The vertical singlet–triplet gap of AlH₂⁻, by partitioning

AlH₂⁻ lies in the yz plane, with z pointing from Al along the bisector of its two equal bonds. It has Al–H = 1.71 Å and ∠HAlH = 92°. Ĥ is the Coulomb Hamiltonian of 6 electrons (10 more are frozen) in 6 orbitals: 4a₁² 2b₂² 5a₁² of Hartree–Fock (RHF) in aug-cc-pVDZ, and the 3 virtual combinations closest to the STO-3G space. Its rounded integrals define a finite-basis problem, not the continuum one. Energies are in mEh, with totals counted from E(RHF) = −243.027 Eh. The Fock levels are 4a₁ −319 (53% on H), 2b₂ −181 (76% on H), 5a₁ −47, 2b₁ 404 (100% on Al), 3b₂ 624 (76% on Al) and 6a₁ 693 (68% on Al). Percentages are uncertified weights of orbitals on sets of like atoms and, below, of vectors in excitations i → a of the RHF determinant (only the largest are listed). The active orbitals are then relaxed to minimize the mean energy of the two states below (CASSCF), and keep their names.

Bound G = E(triplet) − E(singlet) between the lowest states of each spin in these orbitals (labels in C₂v), from growing sets of perturbatively selected configurations. Bounds are rounded outwards. Widths are taken from the printed bounds; other table entries, intermediate steps and diagnostics use unrounded values.

As an exception, the bounds on G come from the printed bounds on the two energies. The Ritz bound U is rounded up.

Each set starts from the heaviest configuration in its spin's lowest state, as found by an untimed diagonalization. The kept configurations give a Ritz bound U, with residual r. Replacing Ĥ's block among the others by anything smaller gives a lower bound, as a small Schur complement. Two choices are a flat floor q, and a scaled diagonal U + κ(D − U), with D each configuration's mean energy. The best q and κ are found from that whole block, and proved by Cholesky factorizations. For small r, the scaled bound is usually about U − e₂/κ, where e₂ = Σr²/(D − U) is the second-order correction.

The singlet (56 ¹A₁ states) starts from RHF's occupations. Its largest second-order terms are 10.6 (5a₁² → 2b₁²), 7.49 (4a₁ 2b₂ → 3b₂ 6a₁) and 4.53 (2b₂² → 6a₁²). With a residual norm of 190.73 and q = 121, the flat bound is 61.87 − √(59.13² + 190.73²) ≈ −137.9.
kept | ms | U | ‖r‖ | q | flat bound | e₂ | κ | scaled bound | state that limits κ
1 | 4 | 2.8 | 191 | 121 | −137.9 | 39.8 | 0.45 | −66.2 | 72% 5a₁² → 2b₁²
2 | 3 | −7.2 | 185 | 347 | −86.0 | 28.0 | 0.54 | −55.4 | 28% 2b₂² → 2b₁²
5 | 2 | −16.0 | 172 | 438 | −80.7 | 23.4 | 0.57 | −58.0 | 27% 2b₂² → 2b₁²
10 | 3 | −32.0 | 92.2 | 439 | −51.5 | 6.37 | 0.58 | −43.5 | 27% 2b₂² → 2b₁²
16 | 3 | −36.3 | 60.1 | 497 | −44.9 | 2.49 | 0.64 | −40.8 | 29% 2b₂² 5a₁ → 2b₁² 6a₁
25 | 3 | −38.37 | 29.2 | 502 | −40.05 | 0.547 | 0.67 | −39.23 | 31% 2b₂² 5a₁ → 2b₁² 6a₁
With 16 kept, the scaled bound is 1.8 under the uncertified −38.978, and the flat one 5.9. Plain U − e₂ is no bound: with 1 kept it gives −37.0, above that −38.978.

The triplet (51 ³B₁ states) starts from 5a₁ → 2b₁. Its largest second-order terms are 8.17 (4a₁ 2b₂ 5a₁ → 2b₁ 3b₂ 6a₁), 4.56 (2b₂² 5a₁ → 2b₁ 6a₁²) and 4.34 (2b₂² 5a₁ → 2b₁ 3b₂²). With a residual norm of 186.71 and q = 236, the flat bound is 127.29 − √(108.71² + 186.71²) ≈ −88.8.
kept | ms | U | ‖r‖ | q | flat bound | e₂ | κ | scaled bound | state that limits κ
1 | 3 | 18.6 | 187 | 236 | −88.8 | 32.0 | 0.52 | −36.8 | 49% 4a₁ → 2b₁
2 | 2 | 16.2 | 184 | 418 | −55.3 | 28.5 | 0.60 | −28.7 | 37% 2b₂ 5a₁ → 2b₁ 3b₂
11 | 3 | 8.9 | 172 | 421 | −62.9 | 25.2 | 0.61 | −33.7 | 41% 2b₂ 5a₁ → 2b₁ 3b₂
12 | 2 | 3.0 | 146 | 421 | −48.9 | 18.0 | 0.61 | −27.4 | 41% 2b₂ 5a₁ → 2b₁ 3b₂
16 | 2 | −4.1 | 116 | 430 | −36.8 | 11.2 | 0.63 | −22.7 | 41% 2b₂ 5a₁ → 2b₁ 3b₂
23 | 3 | −12.8 | 54.5 | 433 | −20.1 | 2.39 | 0.64 | −16.7 | 47% 2b₂ 5a₁ → 2b₁ 3b₂
With 16 kept, the scaled bound is 7.4 under the uncertified −15.295, and the flat one 22. Plain U − e₂ is no bound: with 1 kept it gives −13.4, above that −15.295. Ignoring the signs outside the kept 16, as Gershgorin's discs do, would cut κ from 0.63 to 0.35.

Factorizations show that no other symmetry of either spin in this space falls below its bound. Row by row, with the better lower bound, G lies in [−39.6, 84.8], [−21.5, 71.6], [−17.7, 66.9], [4.6, 46.5], [13.6, 36.7] and [21.67, 26.43]. The last is [0.58, 0.72] eV, with a width of 20% of the uncertified |G| = 23.68 mEh. In this space the singlet is lower, as row 4 is the first to show.

Varying ∠HAlH, with new orbitals and about 45% kept:
∠HAlH | singlet | energy | triplet | energy | G
92° | ¹A₁, 92% RHF's occupations | [−39.23, −38.37] | ³B₁, 96% 5a₁ → 2b₁ | [−16.7, −12.8] | [21.67, 26.43]
110° | ¹A₁, 91% RHF's occupations | [−36.59, −35.74] | ³B₁, 97% 5a₁ → 2b₁ | [−24.1, −20.9] | [11.64, 15.69]
130° | ¹A₁, 87% RHF's occupations | [−22.27, −21.35] | ³B₁, 96% 5a₁ → 2b₁ | [−22.3, −19.6] | [−0.95, 2.67]
150° | ¹A₁, 80% RHF's occupations | [0.7, 1.9] | ³B₁, 96% 5a₁ → 2b₁ | [−12.0, −6.9] | [−13.9, −7.6]
170° | ¹A₁, 55% RHF's occupations | [26.8, 28.6] | ³B₁, 92% 5a₁ → 2b₁ | [3.4, 10.3] | [−25.2, −16.5]

So G falls at each step from 92° to 170°, and it has opposite signs at 110° and 150°.